Building Bazley's bound for ¹A₁, ³B₂ and ¹B₂ in He₂H³⁺ (isosceles triangle with apex angle 120°, R = 1.25 bohr)

Two electrons move in the continuum around fixed nuclei: He(1) and He(2) are each a distance R from H, at an angle of 120°, where R = 1.25. In atomic units Ĥ = h₁ + h₂ + 1/r₁₂, with h = −∇²/2 − 2/r_He(1) − 1/r_H − 2/r_He(2). Energies omit the nuclear repulsion, 2·2/1.25 + 4/2.165 ≈ 5.048. The point group is C2v, with He(1) at (0, 1.08, −0.13), H at (0, 0, 0.50) and He(2) at (0, −1.08, −0.13). In each of the sectors ¹A₁ (totally symmetric), ³B₂ (transforming like y) and ¹B₂, the levels are E₀ ≤ E₁ ≤ …, with each multiplet counted once. Which configurations carry the lower bound on E₀?

Bounds are rounded outwards (lower ones down, upper ones up). Gaps and percentages come from the printed numbers.

The states of h below −0.61 are counted by the eigenvalues above 1 of its Birman–Schwinger kernel. Expanding that in 1950 Sturmians, with a bound on the rest, shows that eigenvalue number 30 is at most 0.979, so there are only 29: 12×a₁ + 7×b₂ + 7×b₁ + 3×a₂. Gaussian orbitals |i⟩ approximate those, and 6×a₁ + 3×b₂ + 3×b₁ + a₂ more, marked °, allow for correlation. Bounds on their residuals prove h ≥ Σ eᵢ|i⟩⟨i| − 0.61(1 − P), where P projects on all 42. These are the main ones used below, with their radius about the centre of charge, their mean inverse distance from each kind of centre (which shows where they sit) and their e:

orbital | √⟨r²⟩ | ⟨1/r_He(1)⟩ | ⟨1/r_H⟩ | e
1a₁ | 1.13 | 1.16 | 1.10 | −4.050
1b₂ | 1.32 | 1.34 | 0.79 | −3.536
2a₁ | 1.48 | 0.81 | 1.21 | −2.304
3a₁ | 1.8 | 0.72 | 0.68 | −1.858
4a₁ | 2.5 | 0.52 | 0.51 | −1.593
2b₂ | 2.3 | 0.55 | 0.55 | −1.427
3b₂ | 2.9 | 0.50 | 0.42 | −1.354
7a₁ | 3.8 | 0.37 | 0.37 | −0.953
8a₁ | 4.5 | 0.30 | 0.29 | −0.862
7b₂ | 5.2 | 0.28 | 0.25 | −0.749
13a₁° | 2.8 | 0.81 | 0.77 | −0.519
14a₁° | 2.8 | 0.96 | 0.65 | −0.364
10b₂° | 2.9 | 1.14 | 0.58 | −0.169

Without repulsion a configuration has its bare energy, the sum of its e. A state with an electron outside P is only known to lie above −4.050 − 0.61 = −4.660, a ceiling on every bound from these orbitals. Bazley's projection restores part of the repulsion: by Cauchy–Schwarz, 1/r₁₂ is at least the operator that is (Q r₁₂ Q)⁻¹ on a set Q of configurations and 0 elsewhere, so that replacement lowers every level. A bound is set either by an eigenvalue of the matrix inside Q or by something left outside. Q starts from the lowest configuration. Each later step adds the lowest one outside if that holds the bound down, and otherwise the one that gains most at that step. The first few give a certificate: with their bare energies D on a diagonal and a rounded matrix M ≥ Q r₁₂ Q, completing squares in D + M⁻¹ − x leaves as many negative ones as there are eigenvalues below x. That is done with the exact M⁻¹ and shown rounded, without terms under 0.0005, and rounding M and x can leave it a little below the table's row for the same configurations. The conclusions use each table's last row, and not these short certificates.

¹A₁ has 18·19/2 (a₁⊗a₁) + 10·11/2 (b₂⊗b₂) + 10·11/2 (b₁⊗b₁) + 4·5/2 (a₂⊗a₂) = 291 configurations. From above, 256 correlated Gaussians give −7.3019, which leaves 0.7981 to recover from bare (1a₁)².

added to Q | its bare energy | bound set by | E₀ ≥ | recovered
(1a₁)² | −4.050 − 4.050 = −8.100 | Q's matrix | −7.408 | 86.7%
(1b₂)² | −3.536 − 3.536 = −7.072 | Q's matrix | −7.384 | 89.7%
1a₁ 4a₁ | −4.050 − 1.593 = −5.643 | Q's matrix | −7.374 | 91.0%
1a₁ 14a₁° | −4.050 − 0.364 = −4.414 | Q's matrix | −7.369 | 91.6%
1a₁ 8a₁ | −4.050 − 0.862 = −4.912 | Q's matrix | −7.364 | 92.2%
1a₁ 3a₁ | −4.050 − 1.858 = −5.908 | Q's matrix | −7.361 | 92.6%
(2a₁)² | −2.304 − 2.304 = −4.608 | Q's matrix | −7.357 | 93.1%
all 291 |  | Q's matrix | −7.327 | 96.9%

For the first three, with x = −7.375:

rows of M | rows of M⁻¹, to four decimals | diagonal of D + M⁻¹ − x
1.445  −0.486  −0.251 | 0.7837  0.2314  0.0794 | 0.0587
−0.486  1.651  −0.015 | 0.2314  0.6741  0.0271 | 0.9771
−0.251  −0.015  2.521 | 0.0794  0.0271  0.4047 | 2.1367

The quadratic form is about 2.137(v₃ + 0.037v₁ + 0.013v₂)² + 0.977(v₂ + 0.236v₁)² + 0.0014v₁². Outside Q nothing is below 1a₁ 2a₁ at −6.354, so E₀ ≥ −7.375, against the table's −7.374.

³B₂ has 18·10 (a₁⊗b₂) + 10·4 (b₁⊗a₂) = 220 configurations. From above, 256 correlated Gaussians give −7.0511, which leaves 0.5349 to recover from bare 1a₁ 1b₂.

added to Q | its bare energy | bound set by | E₀ ≥ | recovered
1a₁ 1b₂ | −4.050 − 3.536 = −7.586 | Q's matrix | −7.099 | 91.0%
1b₂ 3a₁ | −3.536 − 1.858 = −5.394 | Q's matrix | −7.089 | 92.9%
1b₂ 2a₁ | −3.536 − 2.304 = −5.840 | Q's matrix | −7.081 | 94.4%
1a₁ 3b₂ | −4.050 − 1.354 = −5.404 | Q's matrix | −7.079 | 94.8%
1b₂ 7a₁ | −3.536 − 0.953 = −4.489 | Q's matrix | −7.077 | 95.2%
1b₂ 13a₁° | −3.536 − 0.519 = −4.055 | Q's matrix | −7.074 | 95.7%
1a₁ 10b₂° | −4.050 − 0.169 = −4.219 | Q's matrix | −7.073 | 95.9%
all 220 |  | Q's matrix | −7.061 | 98.1%

For the first three, with x = −7.082:

rows of M | rows of M⁻¹, to four decimals | diagonal of D + M⁻¹ − x
2.055  −0.352  −0.290 | 0.5110  0.0819  0.0733 | 0.0070
−0.352  2.159  0.042 | 0.0819  0.4765  0.0019 | 2.1645
−0.290  0.042  1.975 | 0.0733  0.0019  0.5171 | 1.7591

The quadratic form is about 2.164(v₂ + 0.038v₁ + 0.001v₃)² + 1.759(v₃ + 0.042v₁)² + 0.0008v₁². Outside Q nothing is below 1a₁ 2b₂ at −5.477, so E₀ ≥ −7.082, against the table's −7.081.

¹B₂ has 18·10 (a₁⊗b₂) + 10·4 (b₁⊗a₂) = 220 configurations. From above, 256 correlated Gaussians give −6.4637, which leaves 1.1223 to recover from bare 1a₁ 1b₂.

added to Q | its bare energy | bound set by | E₀ ≥ | recovered
1a₁ 1b₂ | −4.050 − 3.536 = −7.586 | Q's matrix | −6.662 | 82.3%
1a₁ 3b₂ | −4.050 − 1.354 = −5.404 | Q's matrix | −6.648 | 83.6%
1b₂ 4a₁ | −3.536 − 1.593 = −5.129 | Q's matrix | −6.637 | 84.6%
1b₂ 2a₁ | −3.536 − 2.304 = −5.840 | Q's matrix | −6.626 | 85.5%
1a₁ 10b₂° | −4.050 − 0.169 = −4.219 | Q's matrix | −6.616 | 86.4%
1a₁ 7b₂ | −4.050 − 0.749 = −4.799 | Q's matrix | −6.608 | 87.1%
1b₂ 14a₁° | −3.536 − 0.364 = −3.900 | Q's matrix | −6.600 | 87.9%
all 220 |  | Q's matrix | −6.531 | 94.0%

For the first three, with x = −6.638:

rows of M | rows of M⁻¹, to four decimals | diagonal of D + M⁻¹ − x
1.083  −0.241  −0.180 | 0.9570  0.0912  0.0800 | 0.0090
−0.241  2.882  −0.402 | 0.0912  0.3633  0.0622 | 1.5973
−0.180  −0.402  2.610 | 0.0800  0.0622  0.3982 | 1.9072

The quadratic form is about 1.907(v₃ + 0.042v₁ + 0.033v₂)² + 1.595(v₂ + 0.056v₁)² + 0.0007v₁². Outside Q nothing is below 1b₂ 2a₁ at −5.840, so E₀ ≥ −6.638, against the table's −6.637.

Taking out of the full Q every configuration with an orbital of one symmetry lowers the bounds by:

orbitals | ¹A₁ | ³B₂ | ¹B₂
a₁ | 0.773 (to bare (1a₁)²) | 0.525 (to bare 1a₁ 1b₂) | 1.055 (to bare 1a₁ 1b₂)
b₂ | 0.027 | 0.525 (to bare 1a₁ 1b₂) | 1.055 (to bare 1a₁ 1b₂)
b₁ | 0.006 | 0.002 | 0.013
a₂ | 0.001 | 0.002 | 0.013

The full bounds took 30 s. In the vector that attains each (uncertified), the slack comes from the projected repulsion and from replacing h by e. Those two parts reach from the unrounded bound up to that vector's own true energy, and so need not add up to the gap to the Gaussians' upper bound. That gap is also given relative to the ionization energy (the ion's ground energy, from a separate trial function, less this level's upper bound: −4.046 + 7.301 = 3.255 for ¹A₁, −4.046 + 7.051 = 3.005 for ³B₂, −4.046 + 6.463 = 2.417 for ¹B₂).

sector | leading weights | true − projected repulsion | ⟨h₁ + h₂⟩ − bare | gap
¹A₁ | (1a₁)² 0.925, (1b₂)² 0.066, 1a₁ 4a₁ 0.0022 | 0.7041 − 0.6840 = 0.0201 | 0.0078 | 0.0251 (0.77%)
³B₂ | 1a₁ 1b₂ 0.994, 1b₂ 2a₁ 0.0022, 1b₂ 3a₁ 0.0019 | 0.5156 − 0.5129 = 0.0027 | 0.0074 | 0.0099 (0.33%)
¹B₂ | 1a₁ 1b₂ 0.967, 1b₂ 2a₁ 0.011, 1a₁ 3b₂ 0.0073 | 1.0444 − 0.9785 = 0.0659 | 0.0116 | 0.0673 (2.8%)